Lowest level of a polyomino of 14 squares with repulsive and attractive walls

· · A · ·
B C D E ·
· F G · ·
H I J K L
M N · · ·

In the union of these 14 unit squares, a particle has the energy ∫|∇ψ|² + ∮αψ², so that ∂ψ/∂n + αψ = 0 on the boundary. Here α = −2 along the bottom of B, the bottom of JKL and the bottom of E; and α = 1 on every other wall. Bound the lowest eigenvalue λ, in the continuum, and decide its sign. Where is the coarse lower bound's slack?

Bounds are rounded outwards (lower ones down, upper ones up). Gaps come from the printed numbers.

A constant ψ gives λ ≤ (1×19 − 2×5)/14 = 9/14. Along a straight run of squares, the energy per unit probability is at least the lowest level of an interval with the same length and end coefficients.

direction | runs | length | α at the ends | level ≥
along x | A | 1 | 1, 1 | 1.707
along x | BCDE | 4 | 1, 1 | 0.289
along x | FG, MN | 2 | 1, 1 | 0.740
along x | HIJKL | 5 | 1, 1 | 0.208
along y | ADGJ | 4 | −2, 1 | −4.001
along y | B, E, K, L | 1 | −2, 1 | −4.096
along y | CFIN | 4 | 1, 1 | 0.289
along y | HM | 2 | 1, 1 | 0.740

No square's two runs are cheaper than K's, so slicing gives λ ≥ −3.888.

From above, try a piecewise bilinear ψ with these corner values:

 ·  ·  0  0  ·  ·
 0  0  0  0  0  ·
 0  0  0  0  0  ·
 0  0  1  2  3  2
 0  0  2 15 19 12
 0  0  0  ·  ·  ·

Summed over A to N, ∫|∇ψ|² = (0 + 0 + 0 + 0 + 0 + 4 + 16 + 0 + 16 + 732 + 1308 + 1146 + 0 + 16)/6 = 1619/3 and ∫ψ² = (0 + 0 + 0 + 0 + 0 + 4 + 28 + 0 + 28 + 1230 + 4074 + 3480 + 0 + 16)/36 = 2215/9. The integral of ψ² is 621 where α = −2 and 218/3 where α = 1. So λ ≤ −5667/2215 ≤ −2.558.

Hersch's method gives each shared edge its own number p, and adds p∫ψ² over that edge to the energy on one side and −p∫ψ² on the other, which changes nothing in total. Each square then separates into intervals with these Robin coefficients at their ends (α at walls), and λ is at least the lowest square's level. The table gives each interval's two coefficients and its ground state, with rounded constants and coordinates measured within the square, and adds up the exact levels, each rounded down.

square | x ends: ground state | y ends: ground state | level ≥
A | (1, 1): cos(1.31x − 0.65) | (−2.26, 1): cosh(2.28(1−y) + 0.47) | 1.707 − 5.192 = −3.485
B | (1, −0.13): cos(0.754x − 0.92) | (−2, 1): cosh(2.02(1−y) + 0.54) | 0.568 − 4.096 = −3.528
C | (0.13, −0.14): cosh(0.168x + 1.0) | (−1.84, 1): cosh(1.87(1−y) + 0.60) | −0.029 − 3.485 = −3.514
D | (0.14, 0.13): cos(0.514x − 0.27) | (−1.95, 2.26): sinh(1.94(1−y) + 1.3) | 0.264 − 3.780 = −3.516
E | (−0.13, 1): cos(0.754x + 0.17) | (−2, 1): cosh(2.02(1−y) + 0.54) | 0.568 − 4.096 = −3.528
F | (1, −0.7): sinh(0.604x + 0.70) | (−1.78, 1.84): sinh(1.78(1−y) + 2.0) | −0.365 − 3.163 = −3.528
G | (0.7, 1): cos(1.21x − 0.52) | (−2.23, 1.95): cosh(2.23(1−y) + 1.3) | 1.471 − 4.989 = −3.518
H | (1, −2.03): cosh(2.05x + 0.53) | (−0.04, 1): cos(0.830y + 0.048) | −4.216 + 0.688 = −3.528
I | (2.03, −2.55): cosh(2.55x + 1.1) | (2.39, 1.78): cos(1.74y − 0.94) | −6.521 + 3.023 = −3.498
J | (2.55, −0.5): sin(0.674x + 0.26) | (−2, 2.23): sinh(2.00(1−y) + 1.4) | 0.454 − 3.984 = −3.530
K | (0.5, 0.13): cos(0.755x − 0.58) | (−2, 1): cosh(2.02(1−y) + 0.54) | 0.570 − 4.096 = −3.526
L | (−0.13, 1): cos(0.754x + 0.17) | (−2, 1): cosh(2.02(1−y) + 0.54) | 0.568 − 4.096 = −3.528
M | (1, −2.05): cosh(2.07x + 0.53) | (1, 0.04): cos(0.889y − 0.84) | −4.297 + 0.790 = −3.507
N | (2.05, 1): cos(1.52x − 0.93) | (1, −2.39): cosh(2.41y + 0.44) | 2.300 − 5.790 = −3.490

Hence λ ≥ −3.530, set by J. Subdividing tightens this. Each row below uses the optimal p on its grid for the lower bound, and Rayleigh–Ritz with piecewise biquadratic functions for the upper one. The best trial state's kinetic energy is 4.10. Graded parts grow as 1:3:5:… from both ends.

parts per side | numbers p | functions | lower | upper | gap/kinetic energy | time
1 | 16 | 81 | −3.527 | −3.423 | 2.5% | 10 ms
2 equal | 88 | 273 | −3.512 | −3.484 | 0.68% | 30 ms
4 graded | 400 | 993 | −3.5001 | −3.4932 | 0.17% | 60 ms
8 graded | 1696 | 3777 | −3.4967 | −3.4949 | 0.044% | 0.2 s
16 graded | 6976 | 14721 | −3.49561 | −3.49519 | 0.010% | 1.0 s

The attraction pulls λ below zero, which the bilinear trial state is the first to prove.

With undivided squares, the best p makes all 14 levels equal, and their Lagrange multipliers act as probabilities. On the best trial state the 14 inequalities have a total slack of −3.49519 − (−3.527) ≈ 0.032. The shares, uncertified, are:

square | multiplier | trial probability | slack
K | 45.7% | 46.1% | 5.9%
L | 35.4% | 37.4% | 0.3%
J | 17.7% | 15.7% | 41.3%
I | 0.7% | 0.4% | 27.5%
G | 0.3% | 0.3% | 6.7%
N | 0.1% | 0.1% | 17.6%
F | 0.1% | <0.1% | 0.6%
the other seven together | <0.1% | <0.1% | 0.1%